Building a superpotential for a Song–Lin-type potential for strangeonium, one function at a time

In the continuum in three dimensions, H = −2∇² + V(r), in GeV and GeV⁻¹, for two quarks of mass 0.5, with V(r) = −0.6/√r + 0.5√r. Bound the lowest level E with ℓ = 0 and with ℓ = 1 by factorizing H. Errors are relative to the kinetic energy.

Bounds are rounded outwards (lower ones down, upper ones up). Errors come from the printed numbers, unless stated otherwise.

For ℓ = 0 and any φ(r), let A = d/dr − 1/r + φ. On reduced radial functions H = 2A†A + L, where L = V + 2(φ′ + 2φ/r − φ²), so E ≥ inf L (Barta), as A†A ≥ 0. If the solution of Au = 0 has a finite norm and energy, it gives the upper bound ⟨L⟩. Maximizing inf L is a convex problem. Of 29 candidate terms, each step adds the one that does best and can be rounded and proved in interval arithmetic, with near ties going to the shorter formula. A few of the others, picked by rank, are compared with it, using unrounded and uncertified optima. The tables give each step's bounds, L at a few radii, and the time to round and prove the lower bound. Errors are measured from the middle of the node count's interval.

1. Alone, r^(1/4) leaves an error of 21%. Using a constant instead would make it 2.1 times as large, and using 1/(10 + r) instead would make it 3.0 times as large. With φ = 0.3r^(1/4), L = 1.35/r^(3/4) − 0.6/√r + 0.32√r ≥ 0.8, tightest at r ≈ 3.0. Here u = r exp(−0.24r^(5/4)).
2. Adding r e^(−0.1r) removes 90% of the error. That gain would be 97% as large with r/√(25 + r²), 6.5% with 1/(5 + r) and under 1% with 1/r. With φ = 0.13r^(1/4) + 0.0897r e^(−0.1r), L = 0.585/r^(3/4) − 0.6/√r + 0.4662√r + 0.5382e^(−0.1r) − 0.01794r e^(−0.1r) − 0.046644r^(5/4) e^(−0.1r) − 0.01609218r²e^(−0.2r) ≥ 0.8592, tightest at r ≈ 1.5 and 4.1. Here u = r exp(−0.104r^(5/4) + 8.97e^(−0.1r) + 0.897r e^(−0.1r)).
3. Adding r e^(−0.25r²) removes 47% of the error. That gain would be 63% as large with r/√(25 + r²), 6.1% with 1/(5 + r) and under 1% with 1/r. With φ = 0.1r^(1/4) + 0.1057r e^(−0.1r) + 0.0107r e^(−0.25r²), φ′ = 0.025/r^(3/4) + 0.01057(10 − r)e^(−0.1r) + 0.00535(2 − r²)e^(−0.25r²) and L ≥ 0.8622, tightest at r ≈ 0.81, 2.5 and 4.9.

A validated node count gives 0.865587 < E < 0.865588, with a kinetic energy near 0.315.
step | lower | error | upper | error | L(0.5) | L(1.8) | L(3.3) | L(5.2) | L(9) | time
1 | 0.8 | 21% | 0.8708 | 1.7% | 1.648 | 0.851 | 0.802 | 0.859 | 1.020 | 10 ms
2 | 0.8592 | 2.0% | 0.86599 | 0.13% | 0.9461 | 0.8597 | 0.8602 | 0.8628 | 0.9533 | 30 ms
3 | 0.8622 | 1.1% | 0.86585 | 0.083% | 0.8740 | 0.8637 | 0.8633 | 0.8625 | 0.9400 | 70 ms

Refitting without one term multiplies the final unrounded error by ∞ (r^(1/4)), 9.3 (r e^(−0.1r)) and 1.9 (r e^(−0.25r²)). At step 3 the dual optimum (uncertified), the lowest-energy distribution that these terms can't rule out, puts probabilities 0.09, 0.43 and 0.48 at r ≈ 0.841, 2.48 and 4.84. Its ⟨r⟩ ≈ 3.47 and ⟨V⟩ ≈ 0.554 compare with the true 3.49 and 0.550.

For ℓ = 1, L = V + 2(φ′ + 4φ/r − φ²).

1. Alone, r^(1/4) leaves an error of 13%. Using a constant instead would make it 1.9 times as large, and using 1/(20 + r) instead would make it 2.7 times as large. With φ = 0.28r^(1/4), L = 2.38/r^(3/4) − 0.6/√r + 0.3432√r ≥ 1.21, tightest at r ≈ 5.2. Here u = r² exp(−0.224r^(5/4)).
2. Adding r e^(−0.05r) removes 96% of the error. That gain would be 99% as large with r/√(100 + r²). With φ = 0.116r^(1/4) + 0.05815r e^(−0.05r), L = 0.986/r^(3/4) − 0.6/√r + 0.473088√r + 0.5815e^(−0.05r) − 0.005815r e^(−0.05r) − 0.0269816r^(5/4) e^(−0.05r) − 0.006762845r²e^(−0.1r) ≥ 1.2538, tightest at r ≈ 3.4 and 7.6. Here u = r² exp(−0.0928r^(5/4) + 23.26e^(−0.05r) + 1.163r e^(−0.05r)).
3. Adding r/(1 + r²) removes 30% of the error. That gain would be 88% as large with r/√(100 + r²). With φ = 0.14r^(1/4) + 0.0515r e^(−0.05r) − 0.0587r/(1 + r²), L = 1.19/r^(3/4) − 0.6/√r + 0.4608√r + 0.515e^(−0.05r) − 0.00515r e^(−0.05r) − 0.02884r^(5/4) e^(−0.05r) − 0.0053045r²e^(−0.1r) − 0.587/(1 + r²) + 0.032872r^(5/4)/(1 + r²) + 0.0120922r²e^(−0.05r)/(1 + r²) + 0.22790862r²/(1 + r²)² ≥ 1.2544, tightest at r ≈ 2.7 and 6.6.

A validated node count gives 1.2558192 < E < 1.2558193, with a kinetic energy near 0.358.
step | lower | error | upper | error | L(2) | L(3.5) | L(5.4) | L(7.7) | L(10) | time
1 | 1.21 | 13% | 1.2603 | 1.3% | 1.476 | 1.251 | 1.211 | 1.251 | 1.319 | 9 ms
2 | 1.2538 | 0.56% | 1.255850 | 0.0086% | 1.2665 | 1.2539 | 1.2550 | 1.2539 | 1.2593 | 30 ms
3 | 1.2544 | 0.40% | 1.255857 | 0.011% | 1.2557 | 1.2548 | 1.2548 | 1.2551 | 1.2635 | 60 ms

At step 3 the dual optimum (uncertified), the lowest-energy distribution that these terms can't rule out, puts probabilities 0.274 and 0.726 at r ≈ 2.80 and 6.66. Its ⟨r⟩ ≈ 5.60 and ⟨V⟩ ≈ 0.899 compare with the true 5.62 and 0.898.

These factorizations alone put the excitation energy between 0.3885 and 0.3937.